N-representability conditions along a potential curve: starting from two C–H σ bonds of dimethylzinc

We compare three geometries.
A. Dimethylzinc (C₂H₆Zn, SMILES C[Zn]C, with its heavy atoms numbered from the left). Bond lengths in Å: C3–H7, C3–H9 1.09.
B. Dimethylzinc, with its C3–H9 bond stretched from 1.09 to 1.50 Å. Bond lengths in Å: C3–H7 1.09.
C. Dimethylzinc, with its C3–H9 bond stretched from 1.09 to 2.15 Å. Bond lengths in Å: C3–H7 1.09.

We keep 4 electrons in 4 localized RHF/def2-SVP orbitals, and freeze the other 44. Filled in the mean field: 1 = σ(C3–H7), 2 = σ(C3–H9). Empty: 3 = σ*(C3–H9), 4 = σ*(C3–H7).

H = Σ h_pq E_pq + ½ Σ (pq|rs)(E_pq E_rs − δ_qr E_ps), where E_pq = a_p†a_q + b_p†b_q, and a and b annihilate up and down electrons. Our bounds are for this finite model, defined by these rounded integrals, with h_pq = h_qp, (pq|rs) = (qp|rs) = (rs|pq) and all others zero. Repulsion integrals under 8 were replaced by their mean field. All energies are in millihartree. H leaves out the nuclear repulsion and the frozen electrons' energy, which change with the geometry, so only the gaps can be compared between geometries. Each integral is given at A/B/C.
h11 = −2096/−2044/−1976, h22 = −2096/−1713/−1358, h33 = −1250/−1340/−1322, h44 = −1250/−1168/−1082, h12 = −149/−103/−42, h13 = −64/−51/−35, h14 = −165/−127/−95, h23 = −165/−179/−189, h24 = −64/−38/−31, h34 = −32/−48/−51
(11|11) = 681/690/698, (11|22) = 401/358/302, (11|33) = 416/400/393, (11|44) = 628/633/637, (22|22) = 682/542/427, (22|33) = 628/533/430, (22|44) = 416/363/299, (33|33) = 634/570/499, (33|44) = 433/408/393, (44|44) = 633/635/636
(12|12) = 17/15/13, (13|13) = 20/22/25, (14|14) = 150/151/151, (23|23) = 150/154/152, (24|24) = 20/14/9, (34|34) = 22/21/21
(11|12) = 21/8/0, (11|13) = 9/0/0, (11|23) = 90/106/122, (11|24) = 27/24/21, (11|34) = 11/10/0, (22|12) = 21/23/16, (22|13) = 27/25/17, (22|14) = 90/69/48, (22|23) = 0/−16/−37, (22|24) = 9/0/0, (22|34) = 11/10/10, (33|12) = 14/18/13, (33|13) = 20/20/15, (33|14) = 100/91/87, (33|23) = 0/0/30, (44|12) = 14/0/0, (44|14) = 0/0/−9, (44|23) = 100/112/123, (44|24) = 20/18/18
(12|13) = 16/17/18, (12|14) = 0/10/11, (12|24) = 16/11/0, (12|34) = 15/14/13, (13|24) = 14/12/11, (13|34) = 18/18/20, (14|23) = 39/41/40, (24|34) = 18/16/13

We want one set of conditions that bounds the energy E of the lowest singlet well at all three geometries. Which are needed where? The variational 2-RDM (two-electron reduced density matrix) lower bound, or bootstrap, is a semidefinite program. Its unknowns are the one- and two-body moments (expectation values), and it minimizes ⟨H⟩ under conditions that the true state meets. The moments that it finds, the minimizer, need not be those of any state. They can be taken real, and averaged over spin rotations. We start with the sum rules ⟨N⟩ = 4, ⟨E_pq N⟩ = 4⟨E_pq⟩ and ⟨S²⟩ = 0, and with ⟨O†O⟩ ≥ 0 for every O that removes two electrons (the P condition), adds two (Q) or moves one (G). At each step we try further conditions, going on to larger ones, up to a limit, if none gains much. We shortlist them by their results, and from that list keep the cheapest that lowers the largest gap at least half as much as the best.

For orbital 1, say, α1 = a1†a1, β1 = b1†b1, α1′ = 1 − α1, n1 = E11, m1 = 2 − n1, S1 is its spin, and z1 and s1 project on zero and single occupation. Numbers are computed in floating point unless they are called proved. Proved bounds are rounded outwards. Unproved energies and gains can be off by 1 in their last digit, as we round them so that they add up. Working uses the printed numbers, an expectation value given without working uses the unrounded moments, and a 0 may be a small number rounded.

The upper bounds come from trial states. Their main configurations are given as the number of electrons in each orbital, with their weights rounded down.
At A, the lowest singlet eigenvector is at −5479.774, with 2200 98.3%, 0202 0.74%, 2020 0.74%, 1111 0.11%.
At B, the lowest singlet eigenvector is at −4920.977, with 2200 96.5%, 2020 2.4%, 0202 0.71%, 1111 0.16%, 0022 0.02%.
At C, the lowest singlet eigenvector is at −4423.088, with 2200 90.3%, 2020 8.1%, 0202 0.66%, 2110 0.49%, 1111 0.21%, 0022 0.06%.

Step 1. P, Q and G leave gaps of 1.046, 1.314 and 1.791.

We look at A. We show a few of the moments, rounded, in units of 10⁻⁴. We mostly pick ones that differ a lot from the trial state's, or that a test below depends on.
moment | meaning | trial state | minimizer
m1m2 | holes in σ(C3–H7) times holes in σ(C3–H9) | 15 | 38
m1n3 | holes in σ(C3–H7) times electrons in σ*(C3–H9) | 18 | 39
m1n4 | holes in σ(C3–H7) times electrons in σ*(C3–H7) | 315 | 336
m2n3 | holes in σ(C3–H9) times electrons in σ*(C3–H9) | 315 | 336
n3n4 | electrons in σ*(C3–H9) times electrons in σ*(C3–H7) | 14 | 38
E32² | a pair from σ(C3–H9) to σ*(C3–H9) | −1732 | −1792
E41² | a pair from σ(C3–H7) to σ*(C3–H7) | −1732 | −1792
Against the trial state, the minimizer changes the terms of H that move no electrons by +1.01. Among the others, it saves most on moving a pair from σ(C3–H7) to σ*(C3–H7) (−0.90), then a pair from σ(C3–H9) to σ*(C3–H9) (−0.90).
With K = n3 + n4 electrons excited, ⟨K(K − 1)⟩/⟨K⟩ would be 1 for double excitations alone. It is 1.02 in the trial state and 1.19 in the minimizer, whose excitations come in larger bunches.

To find the numbered tests, we scan thousands of simple inequalities at the minimizer, and pick a few that it breaks, favouring short ones with a large estimated gain.

Erdahl's T1 condition is ⟨O†O + OO†⟩ ≥ 0 for any sum O of products of three annihilators. The three-body terms cancel.
(1) This tests the amplitude for moving two electrons from σ(C3–H7) and σ*(C3–H9) to σ(C3–H9) and σ*(C3–H7) with the T1 operators u = a2a3b4, v = a1a4b4 and w = a1a3b3, writing (u,v) for ⟨u†v + vu†⟩.
(u,u) = ⟨α2α3β4 + α2′α3′β4′⟩ = ⟨α2′ − α2′α3 − α2′β4 + α3β4⟩ = 86 − 85 − 11 + 11 = 1
(v,v) = ⟨α1α4β4 + α1′α4′β4′⟩ = ⟨α1′ − α1′α4 − α1′β4 + α4β4⟩ = 86 − 85 − 83 + 83 = 1
(w,w) = ⟨α1α3β3 + α1′α3′β3′⟩ = ⟨α1′ − α1′α3 − α1′β3 + α3β3⟩ = 86 − 9 − 11 + 83 = 149
(u,v) = ⟨a1†a4†a3a2⟩ = 0
(u,w) = ⟨a2†b4†b3a1⟩ = −24
(v,w) = ⟨a4†b4†b3a3⟩ = 24
For O = 4u − 3v + w, (O,O) = 16(1) + 9(1) + 149 − 24(0) + 8(−24) − 6(24) = −162, which is impossible. The trial state gives 10.7.

We look at B.
moment | meaning | trial state | minimizer
m1m2 | holes in σ(C3–H7) times holes in σ(C3–H9) | 27 | 66
m1n4 | holes in σ(C3–H7) times electrons in σ*(C3–H7) | 314 | 345
m2n4 | holes in σ(C3–H9) times electrons in σ*(C3–H7) | 28 | 65
n3n4 | electrons in σ*(C3–H9) times electrons in σ*(C3–H7) | 26 | 66
E41² | a pair from σ(C3–H7) to σ*(C3–H7) | −1714 | −1786
Against the trial state, the minimizer changes the terms of H that move no electrons by +1.37. Among the others, it saves most on moving a pair from σ(C3–H7) to σ*(C3–H7) (−1.09), then a pair from σ(C3–H9) to σ*(C3–H9) (−0.76), then two electrons from σ(C3–H7) and σ(C3–H9) to σ*(C3–H9) and σ*(C3–H7) (−0.57).

(2) This tests the amplitude for moving two electrons from σ(C3–H7) and σ*(C3–H9) to σ(C3–H9) and σ*(C3–H7) with the T1 operators u = a1b2a4, v = a2b2a3 and w = a1b1a3.
(u,u) = ⟨α1β2α4 + α1′β2′α4′⟩ = ⟨α4 + α1′β2′ − α1′α4 − β2′α4⟩ = 88 + 19 − 88 − 18 = 1
(v,v) = ⟨α2β2α3 + α2′β2′α3′⟩ = ⟨α3 + α2′β2′ − α2′α3 − β2′α3⟩ = 268 + 263 − 267 − 263 = 1
(w,w) = ⟨α1β1α3 + α1′β1′α3′⟩ = ⟨α3 + α1′β1′ − α1′α3 − β1′α3⟩ = 268 + 84 − 15 − 19 = 318
(u,v) = ⟨a1†a4†a3a2⟩ = 0
(u,w) = ⟨a4†b2†b1a3⟩ = −47
(v,w) = ⟨a2†b2†b1a1⟩ = 37
For O = 7u − 4v + w, (O,O) = 49(1) + 16(1) + 318 − 56(0) + 14(−47) − 8(37) = −571, which is impossible. The trial state gives 50.

We look at C.
moment | meaning | trial state | minimizer
z1 | σ(C3–H7) empty | 75 | 91
m1m2 | holes in σ(C3–H7) times holes in σ(C3–H9) | 53 | 140
m1n3 | holes in σ(C3–H7) times electrons in σ*(C3–H9) | 60 | 143
n3n4 | electrons in σ*(C3–H9) times electrons in σ*(C3–H7) | 56 | 143
E41² | a pair from σ(C3–H7) to σ*(C3–H7) | −1706 | −1809
Against the trial state, the minimizer changes the terms of H that move no electrons by +2.13. Among the others, it saves most on moving a pair from σ(C3–H7) to σ*(C3–H7) (−1.55), then two electrons from σ(C3–H7) and σ(C3–H9) to σ*(C3–H9) and σ*(C3–H7) (−1.09), then a pair from σ(C3–H9) to σ*(C3–H9) (−0.75).

(3) The spin of σ*(C3–H9) can couple to σ(C3–H7) only while that holds one electron, and S1·S3 is −¾ in a singlet and ¼ in a triplet. So S1·S3 ≤ ¼ s1.
⟨¼ s1 − S1·S3⟩ = ¼(11) − 5 = −2.25, which is impossible. The trial state gives 2. Mixing in 2.25/4.25 ≈ 53% of the trial state would repair it, so alone it can close at most that much of the gap.

(4) This tests the amplitude for moving two electrons from σ(C3–H7) and σ*(C3–H9) to σ(C3–H9) and σ*(C3–H7) with the T1 operators u = b1a2a3, v = a1b1a4 and w = a2b2a4.
(u,u) = ⟨β1α2α3 + β1′α2′α3′⟩ = ⟨α3 + β1′α2′ − β1′α3 − α2′α3⟩ = 873 + 37 − 37 − 873 = 0
(v,v) = ⟨α1β1α4 + α1′β1′α4′⟩ = ⟨α4 + α1′β1′ − α1′α4 − β1′α4⟩ = 97 + 91 − 96 − 90 = 2
(w,w) = ⟨α2β2α4 + α2′β2′α4′⟩ = ⟨α4 + α2′β2′ − α2′α4 − β2′α4⟩ = 97 + 847 − 35 − 37 = 872
(u,v) = ⟨−a1†a4†a3a2⟩ = 0
(u,w) = ⟨−a4†b2†b1a3⟩ = 104
(v,w) = ⟨a2†b2†b1a1⟩ = 62
For O = 10u + 4v − w, (O,O) = 100(0) + 16(2) + 872 + 80(0) − 20(104) − 8(62) = −1672, which is impossible. The trial state gives 168.

T2 is like T1, but for products of a creator followed by two annihilators. Braces limit O to some orbitals. Three sets in braces give the orbitals for each of O's three factors. Doublet or quartet limits O to that spin.
A condition's cost is its number of Lagrange multipliers: one for an equation or inequality, and r(r + 1)/2 for each spin block with r rows, which makes 424 for P, Q and G. Its gain is the rise in the bound when we add it and solve again.
To search for good orbitals for a type of condition, we estimate the gains of many choices at one geometry, solve with up to three of the most promising, and list the best at that geometry. Other candidates may just take the orbitals of a numbered test. In all we solve with 18 conditions, and list 11.
condition | cost | gain at A | gain at B | gain at C | largest gap
(2) alone | 1 | 0.478 | 0.635 | 0.735 | 1.056
(3) alone | 1 | 0.019 | 0.078 | 0.033 | 1.758
(4) alone | 1 | 0.304 | 0.423 | 0.612 | 1.179
(1) with any coefficients | 6 | 0.790 | 0.549 | 0.280 | 1.511
(3) for every choice of orbitals | 12 | 0.044 | 0.092 | 0.033 | 1.758
(1) for every choice of orbitals | 24 | 0.772 | 0.662 | 0.365 | 1.426
T1 on {1,2}{1,2}{3,4} | 39 | 0.788 | 0.928 | 1.058 | 0.733
T2 on {1,3} | 39 | 0.005 | 0.057 | 0.010 | 1.781
quartet T2 on {1,2,4}†{1,4}{3,4} | 45 | 0.436 | 0.533 | 0.548 | 1.243
T2 on {1,3,4}†{2}{2,3} | 51 | 0.323 | 0.385 | 0.564 | 1.227
T1 on {2,3}{2,3}{1,3,4} | 58 | 0.708 | 0.854 | 1.060 | 0.731
We keep (2) alone, and the gaps become 0.568, 0.679 and 1.056.

Step 2. The largest gap is at C.
moment | meaning | trial state | minimizer
z2 | σ(C3–H9) empty | 829 | 835
m1m2 | holes in σ(C3–H7) times holes in σ(C3–H9) | 53 | 140
m1n3 | holes in σ(C3–H7) times electrons in σ*(C3–H9) | 60 | 149
m2n3 | holes in σ(C3–H9) times electrons in σ*(C3–H9) | 3379 | 3430
E31E42 | electrons from σ(C3–H7) to σ*(C3–H9) and from σ(C3–H9) to σ*(C3–H7) | −225 | −378

(5) X = α2′ + β2′ − α3 takes integer values, so X(X − 1) ≥ 0.
⟨½X(X − 1)⟩ = ⟨α3 + α2′β2′ − α2′α3 − β2′α3⟩ = 876 + 835 − 870 − 845 = −4, which is impossible. The trial state gives 3.5. So alone it can close at most 4/7.5 ≈ 53% of the gap.

We solve with 11 conditions, and list 6.
condition | cost | gain at A | gain at B | gain at C | largest gap
(5) alone | 1 | 0.003 | 0.032 | 0.058 | 0.998
(5) for every choice of orbitals | 12 | 0.003 | 0.032 | 0.058 | 0.998
T1 on {1,2,3} | 37 | 0.168 | 0.251 | 0.197 | 0.859
T1 on {3}{1,2}{1,2,4} | 42 | 0.156 | 0.202 | 0.241 | 0.815
T1 on {3}{1,4}{1,2,3} | 51 | 0.288 | 0.220 | 0.260 | 0.796
quartet T2 on {2,3}†{3,4}{1,2,4} | 55 | 0.320 | 0.383 | 0.468 | 0.588
We keep T1 on {3}{1,2}{1,2,4}, and the gaps become 0.412, 0.477 and 0.815.

Step 3. The largest gap is at C.
moment | meaning | trial state | minimizer
m1m2 | holes in σ(C3–H7) times holes in σ(C3–H9) | 53 | 99
m2n4 | holes in σ(C3–H9) times electrons in σ*(C3–H7) | 61 | 103
n3n4 | electrons in σ*(C3–H9) times electrons in σ*(C3–H7) | 56 | 103
E21E43 | electrons from σ(C3–H7) to σ(C3–H9) and from σ*(C3–H9) to σ*(C3–H7) | −318 | −405
E31E42 | electrons from σ(C3–H7) to σ*(C3–H9) and from σ(C3–H9) to σ*(C3–H7) | −225 | −352

(6) This tests the amplitude for moving two electrons from σ(C3–H7) and σ*(C3–H9) to σ(C3–H9) and σ*(C3–H7) with the T1 operators u = a1b2a4, v = a1b3a4 and w = a1b1a3.
(u,u) = ⟨α1β2α4 + α1′β2′α4′⟩ = ⟨α4 + α1′β2′ − α1′α4 − β2′α4⟩ = 91 + 29 − 86 − 27 = 7
(v,v) = ⟨α1β3α4 + α1′β3′α4′⟩ = ⟨α1′ − α1′β3 − α1′α4 + β3α4⟩ = 92 − 27 − 86 + 31 = 10
(w,w) = ⟨α1β1α3 + α1′β1′α3′⟩ = ⟨α3 + α1′β1′ − α1′α3 − β1′α3⟩ = 881 + 78 − 26 − 27 = 906
(u,v) = ⟨−b3†b2α1′ + b3†b2α4⟩ = −6 + 5 = −1
(u,w) = ⟨a4†b2†b1a3⟩ = −90
(v,w) = ⟨a4†b3†b1a3⟩ = −14
For O = 11u + 3v + w, (O,O) = 121(7) + 9(10) + 906 + 66(−1) + 22(−90) + 6(−14) = −287, which is impossible. The trial state gives 269.

We can ask that a few orbitals have a positive reduced density matrix, with only the electron numbers and spins that the other orbitals can complete. Its higher moments are new unknowns, shared with any other condition on those orbitals.
We solve with 23 conditions, and list 9.
condition | cost | gain at A | gain at B | gain at C | largest gap
T1 on {1,2} | 3 | 0.000 | 0.000 | 0.000 | 0.815
T1 on {1}{1,4}{2,3} | 24 | 0.186 | 0.040 | 0.054 | 0.761
(6) for every choice of orbitals | 24 | 0.000 | 0.000 | 0.038 | 0.777
T1 on {1,2,3} | 37 | 0.027 | 0.077 | 0.039 | 0.776
T2 on {1,2} | 39 | 0.000 | 0.000 | 0.000 | 0.815
T2 on {1,2,3}†{4}{1,4} | 51 | 0.050 | 0.003 | 0.021 | 0.794
T1 on {1,4}{1,4}{2,3,4} | 58 | 0.305 | 0.239 | 0.322 | 0.493
density matrix of {1,3,4} | 78 | 0.199 | 0.113 | 0.190 | 0.625
quartet T2 on {1,3}†{1,3,4}{2,3,4} | 78 | 0.330 | 0.180 | 0.329 | 0.486
We keep T1 on {1,4}{1,4}{2,3,4}, and the gaps become 0.107, 0.238 and 0.493.

Step 4. The largest gap is at C.
moment | meaning | trial state | minimizer
m1m2 | holes in σ(C3–H7) times holes in σ(C3–H9) | 53 | 96
m1n3 | holes in σ(C3–H7) times electrons in σ*(C3–H9) | 60 | 107
m1n4 | holes in σ(C3–H7) times electrons in σ*(C3–H7) | 318 | 324
m2n3 | holes in σ(C3–H9) times electrons in σ*(C3–H9) | 3379 | 3412
E41E32 | electrons from σ(C3–H7) to σ*(C3–H7) and from σ(C3–H9) to σ*(C3–H9) | −627 | −698

(7) This tests the amplitude for moving an electron from σ*(C3–H9) to σ*(C3–H7) with the T1 operators u = a1b1a4, v = a2b2a3 and w = a1b1a3.
(u,u) = ⟨α1β1α4 + α1′β1′α4′⟩ = ⟨α4 + α1′β1′ − α1′α4 − β1′α4⟩ = 88 + 77 − 84 − 77 = 4
(v,v) = ⟨α2β2α3 + α2′β2′α3′⟩ = ⟨α3 + α2′β2′ − α2′α3 − β2′α3⟩ = 872 + 837 − 866 − 840 = 3
(w,w) = ⟨α1β1α3 + α1′β1′α3′⟩ = ⟨α3 + α1′β1′ − α1′α3 − β1′α3⟩ = 872 + 77 − 25 − 28 = 896
(u,v) = 0
(u,w) = ⟨a4†a3 − a4†a3α1′ − a4†a3β1′⟩ = 47 − (−1) − (−1) = 49
(v,w) = ⟨a2†b2†b1a1⟩ = 48
For O = 11u + 11v − w, (O,O) = 121(4) + 121(3) + 896 + 242(0) − 22(49) − 22(48) = −391, which is impossible. The trial state gives 61.

We solve with 8 conditions, and list 5.
condition | cost | gain at A | gain at B | gain at C | largest gap
(7) alone | 1 | 0.000 | 0.000 | 0.111 | 0.382
T2 on {1}†{2,3}{3,4} | 34 | 0.000 | 0.000 | 0.020 | 0.473
T2 on {1,2} | 39 | 0.000 | 0.000 | 0.000 | 0.493
T1 on {1,2}{1,2}{3,4} | 39 | 0.013 | 0.046 | 0.162 | 0.331
T1 on {1,2}{1,2,4}{2,3,4} | 146 | 0.060 | 0.134 | 0.388 | 0.105
We keep T1 on {1,2}{1,2,4}{2,3,4}, and the gaps become 0.047, 0.104 and 0.105.

T2′ extends T2 by letting each of its two squares add its own single annihilators, on any of the same orbitals, to O.
The non-parallelity error, the largest gap less the smallest, has gone from 0.745 to 0.058. For comparison, P, Q and G would leave 0.039, 0.063 and 0.083 with all of T1 at a cost of 220, or 0.001, 0.003 and 0.001 with all of T2′ at a cost of 2928.

For the conditions that we kept, the Lagrange multipliers write H as a constant plus terms with nonnegative expectation values (a sum-of-squares certificate, too long to print). Rounding them and the trial states, checking in exact arithmetic and rounding the result outwards proves −5479.822 ≤ E(A) ≤ −5479.774, −4921.081 ≤ E(B) ≤ −4920.976 and −4423.193 ≤ E(C) ≤ −4423.087.
Evaluating the certificate in the trial state shows where the remaining gap at C is, rounded so as to add up: 0.024 in P, 0.028 in Q, 0.040 in G, 0.004 in T1 on {1,4}{1,4}{2,3,4} and 0.009 in T1 on {1,2}{1,2,4}{2,3,4}. The other conditions have under 0.001 each.